Temple's bound for an excited level of Be₂H₄¹¹⁺ as a piece of the face-centred cubic lattice

Nuclei 1–6, of charges 1, 4, 1, 1, 4, 1, are fixed at (0,0,1), (1,1,1), (2,1,0), (2,1,2), (3,1,1) and (4,2,1), in units of 0.6/√2. An electron in ℝ³, at distances r₁, …, r₆ from them, has H = −½Δ − 1/r₁ − 4/r₂ − 1/r₃ − 1/r₄ − 4/r₅ − 1/r₆ in atomic units. We enclose the lowest level E that transforms like x under C₂h, about the centroid, from a trial function's mean ⟨H⟩ and variance σ².

Bounds are rounded outwards (lower ones down, upper ones up), and gaps come from the printed numbers. Each basis's ⟨H⟩ and Eckart's numerator are rounded up, and ρ and Eckart's denominator down.

The point group C₂h makes the sites within {1,6}, {2,5} and {3,4} equivalent. The distances, which the sums use unrounded, are
site | to 1 | to 2 | to 3 | to 4 | to 5 | to 6 | others' charge/distance, summed
1 | 0 | 0.6 | 1.04 | 1.04 | 1.34 | 1.90 | 12.1
2 | 0.6 | 0 | 0.6 | 0.6 | 0.849 | 1.34 | 10.5
3 | 1.04 | 0.6 | 0 | 0.849 | 0.6 | 1.04 | 16.4

All trial functions below have E's symmetry. If ρ is at most the next level of that symmetry, then ⟨(H−E)(H−ρ)⟩ ≥ 0, so E ≥ ⟨H⟩ − σ²/(ρ − ⟨H⟩) once ⟨H⟩ < ρ. Birman–Schwinger with N Sturmian shells on each of the 6 sites and a bounded tail certifies these floors under the first three such levels:
N | lowest | second | third | time
2 | −22.2 | −12.8 | −11.6 | 30 ms
4 | −17.8 | −10.7 | −8.43 | 20 ms
6 | −17.2 | −10.6 | −7.86 | 50 ms
8 | −17.0 | −10.6 | −7.72 | 0.1 s
12 | −16.9 | −10.6 | −7.65 | 1.6 s
13 | −16.83 | −10.53 | −7.644 | 2.5 s
So take ρ = −10.6.

As a first trial function u, add up
4e^(−2.5rᵢ²) + 10e^(−12rᵢ²) + 6e^(−80rᵢ²) for i = 2, and its negative for i = 5.
With T = −½Δ and V = T − H, normalized u has ⟨T⟩ = 11.95, ⟨V⟩ = 28.57, ‖Tu‖² = 413.3, 2⟨Tu,Vu⟩ = 1199.1 and ⟨V²⟩ = 1137.9. So ⟨H⟩ is in [−16.63, −16.62] and σ² = ‖Hu‖² − ⟨H⟩² ≈ 413.3 − 1199.1 + 1137.9 − 276.5, from unrounded integrals, is at most 75.7, which gives E ≥ −16.63 − 75.7/6.02 ≥ −29.3.

Now give each site Gaussians with exponents 0.25×2.5ʲ, j = 0–32 for s, 0–16 for p, 0–7 for d and 2–5 for f, and keep their combinations of that symmetry; the interval integrals take 25 s. Temple uses the Ritz vector, and Lehmann's bound is Temple's maximized over the basis, which grows in j or in angular momentum, whichever gives the smaller σ². The split is the percentage of σ² within 0.025 of a site, from 0.025 to 0.25, and beyond 0.25 (uncertified).
basis | size | ⟨H⟩ | σ² ≤ | split | Temple | Lehmann | its gap/(−E)
s, j≤4 | 10 | −16.19 | 96.0 | 42/52/6 | −33.4 | −27.0 | 64%
s, j≤7 | 16 | −16.74 | 52.4 | 88/11/1 | −25.3 | −22.5 | 34%
s, j≤11 | 24 | −16.76 | 10.4 | 95/2/3 | −18.5 | −18.3 | 9.2%
s, j≤16 | 34 | −16.760 | 1.49 | 68/11/21 | −17.01 | −17.00 | 1.4%
s, j≤21 | 44 | −16.7604 | 0.594 | 19/29/52 | −16.857 | −16.849 | 0.53%
sp, j≤21 | 146 | −16.7828 | 0.142 | 76/10/14 | −16.806 | −16.804 | 0.13%
sp, j≤26 | 156 | −16.78280 | 0.0476 | 30/30/40 | −16.7905 | −16.7885 | 0.034%
spd, j≤26 | 220 | −16.78321 | 0.0133 | 80/7/13 | −16.7854 | −16.7853 | 0.012%
spd, j≤32 | 232 | −16.783211 | 0.00353 | 24/26/50 | −16.78379 | −16.78371 | 0.0030%
spdf, j≤32 | 280 | −16.783230 | 0.00148 | 49/18/33 | −16.78347 | −16.78345 | 0.0013%
In the last row Temple's bound is 0.00148/6.18 ≈ 0.00024 under ⟨H⟩, and beats the Sturmian floor −16.83.

Raising the top exponent from 5960 to 582077 divides σ² by 7.0 and lifts Temple's bound by 1.5, while the unrounded ⟨H⟩ moves by 6×10⁻⁵. A missing cusp costs variance in proportion to (charge × ψ)² at the site. The best ψ has |ψ| = 0.40 at {1,6}, |ψ| = 3.7 at {2,5} and |ψ| < 0.0001 at {3,4}, which, counting every site, predicts shares of <1%, 100% and <1%; within 0.025 of the sites, the row s, j≤11 has <1%, 100% and <1%.

Leaving out some of the 280 functions moves the two unrounded bounds as follows:
left out | ⟨H⟩ rises by | Lehmann falls by
j>11 | 6.2×10⁻⁵ | 1.2
exponents up to 0.625 | 1.5×10⁻⁶ | 4.2×10⁻⁶
p | 0.00078 | 0.0058
d | 0.00023 | 0.0021
f | 1.8×10⁻⁵ | 0.00026
those on {1,6} | 0.0016 | 0.020
those on {2,5} | 1.2 | 8.7
those on {3,4} | 0.00018 | 0.0032

With ρ = −12.8 from N = 2, Temple's last gap would be 0.00037 in place of 0.00024. Lehmann's method with two levels under ρ = −7.65 gives E ≥ −16.78338. Its floor for the second level of this symmetry, with the second Ritz value, puts that level in [−10.52898, −10.52816], which is [6.25425, 6.25522] above E. By Eckart's inequality, at most (⟨H⟩ − E)/(ρ − E) ≤ 0.00015/6.18 ≤ 2.5×10⁻⁵ of the last Ritz vector's squared norm lies outside the true state. Altogether −16.78338 ≤ E ≤ −16.78323.